Bounding an observable with 2-RDM conditions: 8 electrons in 6 orbitals of the cation C=[C+]ON with its C2–O–N–H7 dihedral at 90°

The cation C₂H₄NO⁺ (SMILES C=[C+]ON, with its heavy atoms numbered from the left), turned about its O–N bond so that the dihedral C2–O–N–H7 is 90° (from 27°). Bond lengths in Å: C1–C2 1.27; O–N 1.37. We keep 8 electrons in 6 localized RHF/6-31G orbitals, and freeze the other 22. Filled in the mean field: 1 = σ(O–N), 2 = sp(O), 3 = π(C1–C2), 4 = sp(N). Empty: 5 = π*(C1–C2), 6 = σ*(O–N).

H = Σ h_pq E_pq + ½ Σ (pq|rs)(E_pq E_rs − δ_qr E_ps), where E_pq = a_p†a_q + b_p†b_q, and a and b annihilate up and down electrons. Our bounds are for this finite model, defined by these rounded integrals, with h_pq = h_qp, (pq|rs) = (qp|rs) = (rs|pq) and all others zero. Repulsion integrals under 12 were replaced by their mean field. All energies are in millihartree.
h11 = −4753, h22 = −4289, h33 = −2626, h44 = −3366, h55 = −2295, h66 = −3605, h12 = −265, h13 = 60, h14 = −80, h15 = 164, h16 = −252, h23 = −137, h24 = −71, h25 = −236, h26 = −137, h34 = −15, h35 = 370, h36 = 125, h46 = 132, h56 = 32
(11|11) = 813, (11|22) = 604, (11|33) = 257, (11|44) = 480, (11|55) = 272, (11|66) = 707, (22|22) = 909, (22|33) = 275, (22|44) = 319, (22|55) = 300, (22|66) = 520, (33|33) = 483, (33|44) = 182, (33|55) = 480, (33|66) = 230, (44|44) = 726, (44|55) = 183, (44|66) = 582, (55|55) = 504, (55|66) = 241, (66|66) = 734
(12|12) = 38, (14|14) = 21, (15|15) = 12, (16|16) = 189, (25|25) = 29, (26|26) = 28, (35|35) = 141, (46|46) = 39
(11|12) = 35, (11|15) = −65, (11|16) = 95, (11|23) = 16, (11|25) = 57, (11|26) = 38, (11|35) = −66, (11|36) = −30, (11|46) = −31, (11|56) = −32, (22|12) = 32, (22|13) = −14, (22|15) = −35, (22|16) = 172, (22|23) = 14, (22|25) = 117, (22|26) = 12, (22|35) = −70, (22|36) = −18, (22|46) = −25, (22|56) = −30, (33|12) = −15, (33|15) = 20, (33|16) = 34, (33|25) = −31, (33|35) = −25, (33|36) = 21, (44|12) = 17, (44|13) = 14, (44|14) = 24, (44|15) = −27, (44|16) = −126, (44|25) = 21, (44|26) = 24, (44|35) = −35, (44|36) = −32, (44|46) = −19, (55|12) = −14, (55|15) = 19, (55|16) = 44, (55|25) = −29, (55|36) = 21, (66|12) = 25, (66|15) = −53, (66|16) = −21, (66|23) = 12, (66|25) = 49, (66|26) = 35, (66|35) = −54, (66|36) = −37, (66|46) = −22, (66|56) = −17
(12|26) = 29, (13|16) = −14, (13|35) = 15, (14|46) = −25, (15|16) = −14, (16|25) = 25, (16|35) = −14, (16|56) = −23, (23|35) = −24, (35|56) = 15

We want two-sided bounds on A = E52², twice the amplitude for moving a pair from sp(O) to π*(C1–C2), in the lowest singlet. Which conditions matter for it? The variational 2-RDM (two-electron reduced density matrix) lower bound, or bootstrap, is a semidefinite program. Its unknowns are the one- and two-body moments (expectation values), and it minimizes ⟨H⟩ under conditions that the true state meets. The moments that it finds, the minimizer, need not be those of any state. They can be taken real, and averaged over spin rotations. We start with the sum rules ⟨N⟩ = 8, ⟨E_pq N⟩ = 8⟨E_pq⟩ and ⟨S²⟩ = 0, and with ⟨O†O⟩ ≥ 0 for every O that removes two electrons (the P condition), adds two (Q) or moves one (G). To bound A, we minimize ⟨A⟩ or ⟨−A⟩ instead, with the ceiling ⟨H⟩ ≤ −18833.90, which is just above the energy of the trial state. At each step we try further conditions, going on to larger ones, up to a limit, if none gains much. We shortlist them by their results, and from that list keep the cheapest that narrows the range at least nine tenths as much as the best. Tables also give the gain in the energy bound.

For orbital 1, say, α1 = a1†a1, β1 = b1†b1, α1′ = 1 − α1, n1 = E11, m1 = 2 − n1, S1 is its spin, and z1 and d1 project on zero and double occupation. A configuration lists the number of electrons in each orbital. We compare with a trial state, here the lowest singlet eigenvector, at −18833.905. Its main configurations, with their weights rounded down, are 222200 95.4%, 220220 3.3%, 022202 0.74%, 222002 0.12%, 211220 0.05%, 112211 0.05%. Numbers are computed in floating point unless they are called proved. Proved bounds are rounded outwards. Unproved energies and gains can be off by 1 in their last digit, as we round them so that they add up. Working uses the printed numbers, an expectation value given without working uses the unrounded moments, and a 0 may be a small number rounded.

The trial state has ⟨A⟩ = −0.0273. Adding λA to H, made Hermitian, would change its energy by λ⟨A⟩ − ½χλ² to second order, with χ = 0.897 per hartree. So actual states with a small extra energy g can shift ⟨A⟩ by about √(2χg). P, Q and G bound the energy by −18834.727, which is g = 0.827 below the ceiling, and that suggests a range of ±0.0385. Diagonalizing H + λA for all λ shows that actual singlet states within that g shift it by −0.0385 and +0.0385 at most.

Step 1. The range is −0.0793 to 0.0080, a width of 0.0873. We always look at the end that is further from the trial state's value. Here that is the lower end, the minimizer of ⟨A⟩. We show a few of the moments, rounded, in units of 10⁻⁴. We mostly pick ones that differ a lot from the trial state's, or that A or a test below depends on.
moment | meaning | trial state | minimizer
m2n5 | holes in sp(O) times electrons in π*(C1–C2) | 26 | 101
m3n6 | holes in π(C1–C2) times electrons in σ*(O–N) | 24 | 151
n5n6 | electrons in π*(C1–C2) times electrons in σ*(O–N) | 26 | 204
E32² | a pair from sp(O) to π(C1–C2) | 51 | 148
E52² | a pair from sp(O) to π*(C1–C2) | −273 | −793
E32m2 | an electron from sp(O) to π(C1–C2), times holes in sp(O) | 5 | 16
E32n5 | an electron from sp(O) to π(C1–C2), times electrons in π*(C1–C2) | 139 | 177
Against the trial state, the minimizer changes the terms of H that move no electrons by +4.77. Among the others, it saves most on moving a pair from sp(O) to π*(C1–C2) (−1.51).
With K = n5 + n6 electrons excited, ⟨K(K − 1)⟩/⟨K⟩ would be 1 for double excitations alone. It is 1.03 in the trial state and 1.38 in the minimizer, whose excitations come in larger bunches.

In the first two steps we search separately for broken equations ⟨[H, E_pq]⟩ = 0, and may reserve a numbered test for one of them, even if other kinds of test promise more. To find the other numbered tests, we scan thousands of simple inequalities at the minimizer, and pick a few that it breaks, favouring short ones with a large estimated gain.

(1) An eigenstate's energy doesn't change to first order when π(C1–C2) is rotated into sp(O), so ⟨[H, E23]⟩ = 0. We write out the commutator's largest terms, with the moments as plain numbers, and add the others last.
⟨[H, E23]⟩ = ⟨91 m3 − 112 E52E53 − 180 E32n5 − 307 E32 + 208 m3E32 − 112 E52E35 − 634 E32m2 + …⟩ = 91(0.0697) − 112(0.0355) − 180(0.0177) − 307(0.009) + 208(0.0071) − 112(−0.0091) − 634(0.0016) + 0.59 ≈ −1.51, which is impossible.

Erdahl's T1 condition is ⟨O†O + OO†⟩ ≥ 0 for any sum O of products of three annihilators. The three-body terms cancel.
(2) This tests the amplitude for moving a pair from π(C1–C2) to π*(C1–C2) with the T1 operators u = a2a5b5, v = a3a5b5 and w = a2a3b3, writing (u,v) for ⟨u†v + vu†⟩.
(u,u) = ⟨α2α5β5 + α2′α5′β5′⟩ = ⟨½ m2 + d5 − ½ m2n5⟩ = ½(55) + 362 − ½(101) = 339
(v,v) = ⟨α3α5β5 + α3′α5′β5′⟩ = ⟨½ m3 + d5 − ½ m3n5⟩ = ½(697) + 362 − ½(1383) = 19
(w,w) = ⟨α2α3β3 + α2′α3′β3′⟩ = ⟨1 − ½ m2 − m3 + z3 + ½ m2m3⟩ = 10000 − ½(55) − 697 + 341 + ½(29) = 9631
(u,v) = ⟨−a3†a2 + a3†a2α5 + a3†a2β5⟩ = ⟨−½ E32 + ½ E32n5⟩ = −½(90) + ½(177) = 43.5
(u,w) = ⟨a5†b5†b3a3⟩ = ⟨½ E53²⟩ = ½(−3601) = −1800.5
(v,w) = ⟨−a5†b5†b3a2⟩ = ⟨−½ E52E53⟩ = −½(355) = −177.5
For O = 17u − 9v + 3w, (O,O) = 289(339) + 81(19) + 9(9631) − 306(43.5) + 102(−1800.5) − 54(−177.5) = −1188, which is impossible. The trial state gives 2046.

T2 is like T1, but for products of a creator followed by two annihilators.
(3) This tests the amplitude for moving a pair from sp(O) to π(C1–C2) with the T2 operators u = b2†a3b4, v = a4†a2a3 and w = b3†a2b4.
(u,u) = ⟨β2′α3β4 + β2α3′β4′⟩ = ⟨½ m2 − ¼ m2m3 − ¼ m2m4 + ¼ m3m4 + ⅓ S2·S3 − ⅓ S2·S4 − ⅓ S3·S4⟩ = ½(55) − ¼(29) − ¼(30) + ¼(5) + ⅓(−6) − ⅓(1) − ⅓(−2) ≈ 12.3
(v,v) = ⟨α2α3α4′ + α2′α3′α4⟩ = ⟨½ m4 + ¼ m2m3 − ¼ m2m4 − ¼ m3m4 + ⅓ S2·S3 − ⅓ S2·S4 − ⅓ S3·S4⟩ = ½(41) + ¼(29) − ¼(30) − ¼(5) + ⅓(−6) − ⅓(1) − ⅓(−2) ≈ 17.3
(w,w) = ⟨α2β3′β4 + α2′β3β4′⟩ = ⟨½ m3 − ¼ m2m3 + ¼ m2m4 − ¼ m3m4 + ⅓ S2·S3 − ⅓ S2·S4 − ⅓ S3·S4⟩ = ½(697) − ¼(29) + ¼(30) − ¼(5) + ⅓(−6) − ⅓(1) − ⅓(−2) ≈ 346
(u,v) = ⟨−a4†b4†b2a2⟩ = ⟨−½ E42²⟩ = −½(15) = −7.5
(u,w) = ⟨−a3†b3†b2a2⟩ = ⟨−½ E32²⟩ = −½(148) = −74
(v,w) = ⟨a4†b4†b3a3⟩ = ⟨½ E43²⟩ = ½(−3) = −1.5
For O = 5u + 2v + w, (O,O) = 25(12.3) + 4(17.3) + 346 + 20(−7.5) + 10(−74) + 4(−1.5) ≈ −173, which is impossible. The trial state gives 262.

Braces limit O to some orbitals. Doublet or quartet limits O to that spin. We can ask that a few orbitals have a positive reduced density matrix, with only the electron numbers and spins that the other orbitals can complete. Its higher moments are new unknowns, shared with any other condition on those orbitals. The Brillouin conditions are ⟨[H, E_pq]⟩ = 0, which holds in any eigenstate.
A condition's cost is its number of Lagrange multipliers: one for an equation or inequality, and r(r + 1)/2 for each spin block with r rows, which makes 2034 for P, Q and G.
To search for good orbitals for a type of condition, we estimate the gains of many choices for the end that we look at, solve with up to three of the most promising, and list the best for that end. Other candidates may just take the orbitals of a numbered test. In all we solve with 25 conditions, and list 10. From a long list like this one we also drop some at random, but never the best of all for that end.
condition | cost | energy gain | least ⟨A⟩ | greatest ⟨A⟩ | width
(1) alone | 1 | 0.000 | −0.0787 | 0.0075 | 0.0862
(2) alone | 1 | 0.003 | −0.0790 | 0.0080 | 0.0870
Brillouin conditions | 15 | 0.000 | −0.0785 | 0.0075 | 0.0860
T1 on {2,3,5} | 37 | 0.015 | −0.0781 | 0.0079 | 0.0860
quartet T2 on {3,5,6} | 45 | 0.056 | −0.0779 | 0.0062 | 0.0841
density matrix of {2,3,4} | 91 | 0.018 | −0.0763 | 0.0080 | 0.0843
(3) for every choice of orbitals | 120 | 0.000 | −0.0787 | 0.0080 | 0.0867
T1 on {1,2,3,5} | 220 | 0.152 | −0.0735 | 0.0038 | 0.0773
T1 on {2,3,5,6} | 220 | 0.056 | −0.0761 | 0.0073 | 0.0834
quartet T2 on {1,2,5,6} | 300 | 0.138 | −0.0737 | 0.0051 | 0.0788
The Brillouin conditions close 0% of the energy gap, and 1% of the range. We keep T1 on {1,2,3,5}.

Step 2. We look at the lower end, the minimizer of ⟨A⟩.
moment | meaning | trial state | minimizer
m2m4 | holes in sp(O) times holes in sp(N) | 0 | 33
m3n6 | holes in π(C1–C2) times electrons in σ*(O–N) | 24 | 138
n5n6 | electrons in π*(C1–C2) times electrons in σ*(O–N) | 26 | 184
E52² | a pair from sp(O) to π*(C1–C2) | −273 | −735
E64² | a pair from sp(N) to σ*(O–N) | −724 | −812
⟨K(K − 1)⟩/⟨K⟩ is 1.35, against 1.03 in the trial state.

T2′ extends T2 by letting each of its two squares add its own single annihilators, on any of the same orbitals, to O.
(4) This tests the amplitude for moving a pair from sp(N) to σ*(O–N) with the T2′ operators u = m4a6, v = m2a6 and w = E64a4.
(u,u) = ⟨m4 + 2 z4⟩ = 41 + 2(17) = 75
(v,v) = ⟨m2 + 2 z2⟩ = 48 + 2(18) = 84
(w,w) = ⟨1 − m4 − ½ n6 + z4 + ½ m4n6⟩ = 10000 − 41 − ½(220) + 17 + ½(77) = 9904.5
(u,v) = ⟨m2m4⟩ = 33
(u,w) = ⟨E64²⟩ = −812
(v,w) = 0
For O = 13u − 5v + w, (O,O) = 169(75) + 25(84) + 9904.5 − 130(33) + 26(−812) − 10(0) = −722.5, which is impossible. The trial state gives 1248.

Three sets in braces give the orbitals for each of O's three factors. A triangle inequality says that the probabilities of an occupation pattern on three spin orbitals and of its opposite have a nonnegative sum.
We solve with 12 conditions, and list 8.
condition | cost | energy gain | least ⟨A⟩ | greatest ⟨A⟩ | width
(4) alone | 1 | 0.000 | −0.0734 | 0.0038 | 0.0772
Brillouin conditions | 15 | 0.005 | −0.0727 | 0.0032 | 0.0759
density matrix of {2,4,6} | 91 | 0.003 | −0.0707 | 0.0038 | 0.0745
density matrices of {2,3,4}, {2,4,6} and {3,5,6} | 273 | 0.129 | −0.0642 | 0.0006 | 0.0648
T2 on {3,5,6}†{1,6}{5,6} | 276 | 0.055 | −0.0715 | 0.0025 | 0.0740
quartet T2 on {2,3,5,6}†{1,5,6}{3,5,6} | 300 | 0.098 | −0.0700 | 0.0006 | 0.0706
doublet T2 on {1,3,5,6}†{3,5}{5,6} | 406 | 0.034 | −0.0724 | 0.0028 | 0.0752
all triangle inequalities | 440 | 0.000 | −0.0735 | 0.0038 | 0.0773
We keep the density matrices of {2,3,4}, {2,4,6} and {3,5,6}.

Step 3. We look at the lower end, the minimizer of ⟨A⟩.
moment | meaning | trial state | minimizer
m2 | holes in sp(O) | 22 | 43
m2n5 | holes in sp(O) times electrons in π*(C1–C2) | 26 | 71
n5n6 | electrons in π*(C1–C2) times electrons in σ*(O–N) | 26 | 75
E32 | an electron from sp(O) to π(C1–C2) | 72 | 91
E52² | a pair from sp(O) to π*(C1–C2) | −273 | −642

The stability condition is ⟨[O†, [H, O]]⟩ ≥ 0 for every combination O of the E_pq, which keeps N and S and so can't lower the energy.
We solve with 25 conditions, and list 10.
condition | cost | energy gain | least ⟨A⟩ | greatest ⟨A⟩ | width
Brillouin conditions | 15 | 0.007 | −0.0630 | 0.0001 | 0.0631
density matrix of {2,3,6} | 91 | 0.018 | −0.0625 | 0.0003 | 0.0628
T1 on {1,2,4,6} | 220 | 0.022 | −0.0633 | −0.0001 | 0.0632
density matrices of {1,2,3}, {1,2,6}, {1,5,6} and {2,3,6} | 364 | 0.075 | −0.0603 | −0.0015 | 0.0588
all triangle inequalities | 440 | 0.000 | −0.0642 | 0.0006 | 0.0648
T2′ on {1,3,4,5,6}†{6}{1,5} | 520 | 0.010 | −0.0638 | 0.0002 | 0.0640
stability condition | 666 | 0.000 | −0.0642 | 0.0006 | 0.0648
T1 on {1,2,3,4,6} | 875 | 0.053 | −0.0622 | −0.0016 | 0.0606
quartet T2 on {1,2,4,5,6}†{1,3,5,6}{2,3,5,6} | 1275 | 0.213 | −0.0562 | −0.0058 | 0.0504
T2 on {1,2,3,6}†{5,6}{1,2,3} | 1476 | 0.034 | −0.0625 | −0.0006 | 0.0619
We keep quartet T2 on {1,2,4,5,6}†{1,3,5,6}{2,3,5,6}.

Step 4. We look at the lower end, the minimizer of ⟨A⟩.
moment | meaning | trial state | minimizer
m2 | holes in sp(O) | 22 | 38
m2n5 | holes in sp(O) times electrons in π*(C1–C2) | 26 | 59
n5n6 | electrons in π*(C1–C2) times electrons in σ*(O–N) | 26 | 56
E32 | an electron from sp(O) to π(C1–C2) | 72 | 87
E52² | a pair from sp(O) to π*(C1–C2) | −273 | −562

We solve with 17 conditions, and list 7.
condition | cost | energy gain | least ⟨A⟩ | greatest ⟨A⟩ | width
Brillouin conditions | 15 | 0.004 | −0.0554 | −0.0063 | 0.0491
quartet T2 on {2,3,4,5} | 300 | 0.002 | −0.0562 | −0.0058 | 0.0504
quartet T2 on {2,3,4,5}†{1,4,5,6}{2,4,5,6} | 820 | 0.009 | −0.0556 | −0.0061 | 0.0495
T1 on {1,2,3,4,6} | 875 | 0.035 | −0.0546 | −0.0074 | 0.0472
density matrices of {1,2,4,6} and {2,3,5,6} | 1014 | 0.156 | −0.0464 | −0.0108 | 0.0356
quartet T2 on {1,2,3,4,5,6}†{1,3,5,6}{2,3,5,6} | 1830 | 0.041 | −0.0535 | −0.0070 | 0.0465
T2′ on {1,2,3,4}†{5,6}{1,2,5,6} | 2040 | 0.014 | −0.0545 | −0.0061 | 0.0484
We keep the density matrices of {1,2,4,6} and {2,3,5,6}.

Step 5. We look at the lower end, the minimizer of ⟨A⟩. The unit is now 10⁻⁵.
moment | meaning | trial state | minimizer
m2 | holes in sp(O) | 223 | 314
z2 | sp(O) empty | 39 | 78
m2n5 | holes in sp(O) times electrons in π*(C1–C2) | 262 | 441
E32 | an electron from sp(O) to π(C1–C2) | 718 | 812
E52² | a pair from sp(O) to π*(C1–C2) | −2733 | −4641

We solve with 13 conditions, and list 9.
condition | cost | energy gain | least ⟨A⟩ | greatest ⟨A⟩ | width
Brillouin conditions | 15 | 0.002 | −0.0460 | −0.0113 | 0.0347
quartet T1 | 210 | 0.000 | −0.0464 | −0.0108 | 0.0356
T2′ on {4,5}†{4,5}{1,3,5,6} | 925 | 0.001 | −0.0464 | −0.0108 | 0.0356
all of T1 | 2695 | 0.039 | −0.0440 | −0.0128 | 0.0312
quartet T2 on {1,2,3,5,6}†{1,3,4,5,6}{2,3,4,5,6} | 2850 | 0.034 | −0.0444 | −0.0124 | 0.0320
T2 on {1,3,4}†{1,3,4,6}{1,3,5,6} | 2880 | 0.001 | −0.0464 | −0.0108 | 0.0356
T2′ on {1,3,4,5} | 2928 | 0.001 | −0.0464 | −0.0108 | 0.0356
T2′ on {1,3,4,5}†{3,5}{1,2,3,4,5} | 3181 | 0.002 | −0.0463 | −0.0108 | 0.0355
doublet T2 on {1,3,4,5,6}†{3,5,6}{1,2,3,4,6} | 8515 | 0.007 | −0.0460 | −0.0111 | 0.0349
We keep all of T1.

Step 6. We look at the lower end, the minimizer of ⟨A⟩.
moment | meaning | trial state | minimizer
m2 | holes in sp(O) | 223 | 302
z2 | sp(O) empty | 39 | 73
m2n5 | holes in sp(O) times electrons in π*(C1–C2) | 262 | 416
E32 | an electron from sp(O) to π(C1–C2) | 718 | 802
E52² | a pair from sp(O) to π*(C1–C2) | −2733 | −4403

We solve with 13 conditions, and list 9.
condition | cost | energy gain | least ⟨A⟩ | greatest ⟨A⟩ | width
Brillouin conditions | 15 | 0.001 | −0.0437 | −0.0131 | 0.0306
density matrices of {1,2,3}, {1,2,5}, {1,3,4} and {1,3,5} | 364 | 0.000 | −0.0440 | −0.0128 | 0.0312
all triangle inequalities | 440 | 0.000 | −0.0440 | −0.0128 | 0.0312
density matrix of {1,3,4,5} | 507 | 0.007 | −0.0436 | −0.0130 | 0.0306
T2′ on {1,2,3} | 606 | 0.000 | −0.0440 | −0.0128 | 0.0312
quartet T2 on {2,3,5,6}†{1,3,4,5,6}{2,3,4,5,6} | 1830 | 0.015 | −0.0429 | −0.0133 | 0.0296
quartet T2 on {1,2,3,5,6}†{1,3,4,5,6}{2,3,4,5,6} | 2850 | 0.027 | −0.0421 | −0.0139 | 0.0282
T2′ on {1,2,3,5,6} | 10455 | 0.060 | −0.0396 | −0.0160 | 0.0236
T2′ on {1,2,3,4,5,6}†{1,2,5,6}{1,3,5,6} | 13155 | 0.090 | −0.0370 | −0.0184 | 0.0186
We keep T2′ on {1,2,3,4,5,6}†{1,2,5,6}{1,3,5,6}.

For comparison, we add whole conditions to P, Q and G in place of ours.
condition | cost | energy gap | width | width with the Brillouin conditions too
all of T1 | 2695 | 0.368 | 0.0527 | 0.0519
all of T2′ | 30201 | 0.006 | 0.0087 | 0.0086

For the conditions that we kept, the Lagrange multipliers write A and −A as constants plus terms with nonnegative expectation values (sum-of-squares certificates, too long to print). Rounding them and the trial state, checking in exact arithmetic and rounding the result outwards proves −0.0371 ≤ ⟨A⟩ ≤ −0.0183.